Testing six moments of three qubits

X, Y, Z are Pauli matrices. Does any state have these means?
  (a) ⟨X₁⟩ = 0.3, ⟨X₁Z₂⟩ = 0.2, ⟨Z₁Z₂⟩ = 0.9, ⟨X₁Y₂Y₃⟩ = −0.1, ⟨Y₁X₂Y₃⟩ = 0.3, ⟨Z₁Y₂Y₃⟩ = 0.3
  (b) ⟨X₁⟩ = −0.1, ⟨X₁Z₂⟩ = −0.4, ⟨Z₁Z₂⟩ = 0.5, ⟨X₁Y₂Y₃⟩ = 0.7, ⟨Y₁X₂Y₃⟩ = 0.1, ⟨Z₁Y₂Y₃⟩ = 0.5
  (c) ⟨X₁⟩ = 0.5, ⟨X₁Z₂⟩ = 0.3, ⟨Z₁Z₂⟩ = 0.4, ⟨X₁Y₂Y₃⟩ = 0.1, ⟨Y₁X₂Y₃⟩ = 0.5, ⟨Z₁Y₂Y₃⟩ = 0.5
  (d) ⟨X₁⟩ = 0.3, ⟨X₁Z₂⟩ = −0.3, ⟨Z₁Z₂⟩ = 0.9, ⟨X₁Y₂Y₃⟩ = 0.6, ⟨Y₁X₂Y₃⟩ = 0.4, ⟨Z₁Y₂Y₃⟩ = 0.5

(a) For A = x₁·X₁X₂ + x₂·iY₂ + x₃·iZ₁Y₃ + x₄·Y₁Y₃ + x₅·iZ₂Y₃ with real x, every state has ⟨A†A⟩ = xᵀMx ≥ 0. Here Mᵢⱼ is the real part of ⟨Oᵢ†Oⱼ⟩, for the operators O in A:
  M₁₁ = 1; M₁₂ = −⟨X₁Z₂⟩; M₁₃ = ⟨Y₁X₂Y₃⟩; M₁₄ = 0; M₁₅ = ⟨X₁Y₂Y₃⟩
  M₂₂ = 1; M₂₃ = ⟨Z₁Y₂Y₃⟩; M₂₄ = 0; M₂₅ = 0
  M₃₃ = 1; M₃₄ = −⟨X₁⟩; M₃₅ = ⟨Z₁Z₂⟩
  M₄₄ = 1; M₄₅ = 0
  M₅₅ = 1
With the given numbers, M = [[1, −0.2, 0.3, 0, −0.1], [−0.2, 1, 0.3, 0, 0], [0.3, 0.3, 1, −0.3, 0.9], [0, 0, −0.3, 1, 0], [−0.1, 0, 0.9, 0, 1]]. No principal 2 × 2 minor is negative. Completing squares,
  10xᵀMx = (1/10)(−3x₃ + 10x₄)² + (1/10)(−2x₁ + 10x₂ + 3x₃)² + (1/10)(−x₁ + 9x₃ + 10x₅)² + (1/10)(45x₁ + x₃)² − 193x₁².

The squared forms are independent, so a negative coefficient makes xᵀMx negative for some x, and no state has these means. For example, A = X₁X₂ + iY₂ − 2iZ₁Y₃ − Y₁Y₃ + 2iZ₂Y₃ demands 11 − 2⟨X₁Z₂⟩ − 4⟨Y₁X₂Y₃⟩ + 4⟨X₁Y₂Y₃⟩ − 4⟨Z₁Y₂Y₃⟩ − 4⟨X₁⟩ − 8⟨Z₁Z₂⟩ ≥ 0, but 11 − 2·0.2 − 4·0.3 + 4·(−0.1) − 4·0.3 − 4·0.3 − 8·0.9 = −0.6.

(b) With the given numbers, M = [[1, 0.4, 0.1, 0, 0.7], [0.4, 1, 0.5, 0, 0], [0.1, 0.5, 1, 0.1, 0.5], [0, 0, 0.1, 1, 0], [0.7, 0, 0.5, 0, 1]]. Completing squares,
  10xᵀMx = (1/10)(x₃ + 10x₄)² + (1/10)(4x₁ + 10x₂ + 5x₃)² + (1/10)(7x₁ + 5x₃ + 10x₅)² + (1/14)(7x₁ − 9x₃)² − (31/35)x₃².

No state has these means: A = 3X₁X₂ − 2iY₂ + 2iZ₁Y₃ − 3iZ₂Y₃ demands 26 + 12⟨X₁Z₂⟩ + 12⟨Y₁X₂Y₃⟩ − 18⟨X₁Y₂Y₃⟩ − 8⟨Z₁Y₂Y₃⟩ − 12⟨Z₁Z₂⟩ ≥ 0, but 26 + 12·(−0.4) + 12·0.1 − 18·0.7 − 8·0.5 − 12·0.5 = −0.2.

(c) With the given numbers, M = [[1, −0.3, 0.5, 0, 0.1], [−0.3, 1, 0.5, 0, 0], [0.5, 0.5, 1, −0.5, 0.4], [0, 0, −0.5, 1, 0], [0.1, 0, 0.4, 0, 1]]. Completing squares,
  10xᵀMx = (5/2)(−x₃ + 2x₄)² + (1/10)(−3x₁ + 10x₂ + 5x₃)² + (1/20)(13x₁ + 10x₃ + 8x₅)² + (1/260)(13x₁ − 84x₅)² − (1322/65)x₅².

No state has these means: A = 2X₁X₂ + 2iY₂ − 3iZ₁Y₃ − Y₁Y₃ + iZ₂Y₃ demands 19 − 8⟨X₁Z₂⟩ − 12⟨Y₁X₂Y₃⟩ + 4⟨X₁Y₂Y₃⟩ − 12⟨Z₁Y₂Y₃⟩ − 6⟨X₁⟩ − 6⟨Z₁Z₂⟩ ≥ 0, but 19 − 8·0.3 − 12·0.5 + 4·0.1 − 12·0.5 − 6·0.5 − 6·0.4 = −0.4.

(d) With the given numbers, M = [[1, 0.3, 0.4, 0, 0.6], [0.3, 1, 0.5, 0, 0], [0.4, 0.5, 1, −0.3, 0.9], [0, 0, −0.3, 1, 0], [0.6, 0, 0.9, 0, 1]]. Completing squares,
  10xᵀMx = (1/10)(−3x₃ + 10x₄)² + (1/10)(3x₁ + 10x₂ + 5x₃)² + (1/10)(6x₁ + 9x₃ + 10x₅)² + (1/550)(55x₁ − 29x₃)² − (833/275)x₃².

No state has these means: A = X₁X₂ − iY₂ + 2iZ₁Y₃ + Y₁Y₃ − 2iZ₂Y₃ demands 11 + 2⟨X₁Z₂⟩ + 4⟨Y₁X₂Y₃⟩ − 4⟨X₁Y₂Y₃⟩ − 4⟨Z₁Y₂Y₃⟩ − 4⟨X₁⟩ − 8⟨Z₁Z₂⟩ ≥ 0, but 11 + 2·(−0.3) + 4·0.4 − 4·0.6 − 4·0.5 − 4·0.3 − 8·0.9 = −0.8.